Gap between bands −2 and −1 in the continuum model of graphene twisted by 1.5°, with a sublattice mass

Write wave vectors in the basis of two unit moiré reciprocal vectors, the second 60° anticlockwise of the first, so that G has integer entries and K = (1/3, 1/3). In one valley and in meV, layer 1 has 450 σ·p + 10 σz with p = k + G + K, and layer 2 has 450 σ·p + 15 σz with p = k + G − K. Tunnelling from 2 to 1 is T = Σ (40 + 110 σ·n) exp(iq·r), over q = (−1/3, −1/3), (2/3, −1/3), (−1/3, 2/3), where n is q's direction turned anticlockwise by 90°. Number the bands in order as …, −1, 1, …, continuing from the bare cones. Bound Δ = min E₋₁(k) − max E₋₂(k).

Bounds, including those on ‖W‖ and |k| below, are rounded outwards (lower ones down, upper ones up). Percentages and bounds on Δ come from the printed numbers.

T is 40 times one sum of three phases on its diagonal, and 110 times two others off it, and the three sums' squared sizes add up to 9. So W, which is all of H but the kinetic term, has ‖W‖ ≤ 3√(40² + 110²) + 15 ≤ 367.

H has no lowest level, so a truncated matrix A gives no bound by itself. In the window |E| < 250, and for |k| ≤ 0.578, an omitted wave keeps a margin d = 450(|G ± K| − 0.578) − 367 − 250. If every d is positive, the omitted block of H − E has an inverse between ±1/d, even while W is being switched on. So by the Schur complement, with N states kept, bands −2 and −1 lie between levels N/2 − 1 and N/2 of A − R and the same levels of A + R, where R = Σ W|p⟩⟨p|W/d over the omitted states. A bound counts only if it falls inside the window. Where a coarse search puts the edges:

states | least d | E₋₂ at (1/6, 0), in A | certified | E₋₁ at Γ, in A | certified
24 | 450(√(7/3) − 0.578) − 617 ≈ −190 | −143.10 | no bound | −61.01 | no bound
48 | 450(√(13/3) − 0.578) − 617 ≈ 60 | −142.63 | [−143.7, −140.5] | −60.82 | [−62.0, −59.1]
108 | 450(√(25/3) − 0.578) − 617 ≈ 422 | −142.624 | [−142.624, −142.623] | −60.830 | [−60.830, −60.829]

In A, E₋₂ is too low with 24 or 48 states, and E₋₁ is too low with 24 states and too high with 48 states. Threefold rotations leave 1/3 of the zone, a polygon with corners Γ = (0, 0), M′ = (1/2, −1/2), M = (0, 1/2), K′ = (2/3, −1/3) and K = (1/3, 1/3).

k | bare cones | E₋₂ | E₋₁
Γ | −260, −260 | [−148.3, −148.2] | [−60.9, −60.8]
M′ | −130, −130 | [−186.6, −186.5] | [−27.3, −27.2]
K | −260, 0 | [−213.5, −213.4] | [−11.9, −11.8]
K′ | −260, 0 | [−213.6, −213.5] | [−10.3, −10.2]

A is affine in k. On a triangle, the top Ritz value of A + R in the centre's states up to band −2 is convex, and so greatest at a corner. Six triangles give E₋₂ ≤ −107.3:

corners | top Ritz value there
Γ, M, (1/6, 1/6) | −107.3, −171.6, −160.5
Γ, (1/3, −1/6), K | −112.1, −128.8, −175.1
Γ, M′, (1/3, −1/6) | −107.3, −171.6, −160.6
(1/6, 1/6), M, K | −158.6, −175.1, −205.3
(1/3, −1/6), M′, K′ | −158.7, −175.1, −205.4
(1/3, −1/6), K′, K | −143.5, −194.3, −155.9

For E₋₁, add to A − R a large multiple of the projector on the centre's states up to band −2. By its rank, the least eigenvalue is still at most the level that bounds E₋₁. That is concave, and so least at a corner. Six triangles give E₋₁ ≥ −93.7:

corners | least eigenvalue there
Γ, M, (1/6, 1/6) | −93.7, −45.9, −39.8
Γ, (1/3, −1/6), K | −88.5, −66.0, −58.7
Γ, M′, (1/3, −1/6) | −93.7, −45.8, −39.5
(1/6, 1/6), M, K | −42.8, −38.7, −21.6
(1/3, −1/6), M′, K′ | −42.6, −38.7, −20.0
(1/3, −1/6), K′, K | −48.9, −34.8, −69.3

Conversely, E₋₂ ≥ −142.1370 at about (0.133, 0), found by the bisection below, and E₋₁ ≤ −60.8294 at Γ, so Δ ≤ 81.3076. The slack is the distance to that, as a share of its size. Now bisect the worst cell repeatedly, each half keeping its parent's bound if that is better.

triangles | max E₋₂ ≤ | min E₋₁ ≥ | Δ ≥ | slack | time
6 + 6 | −107.3 | −93.7 | 13.6 | 83% | 0.2 s
24 + 24 | −140.3 | −64.3 | 76.0 | 6.5% | 1.1 s
100 + 100 | −142.1321 | −60.8297 | 81.3024 | 0.0064% | 4.9 s

So 81.3024 ≤ Δ ≤ 81.3076 meV. Discarding the cells whose bounds rule them out puts the maximum within 0.015 of (0.133, 0) and the minimum within 0.0023 of Γ, up to symmetry, so the gap is indirect.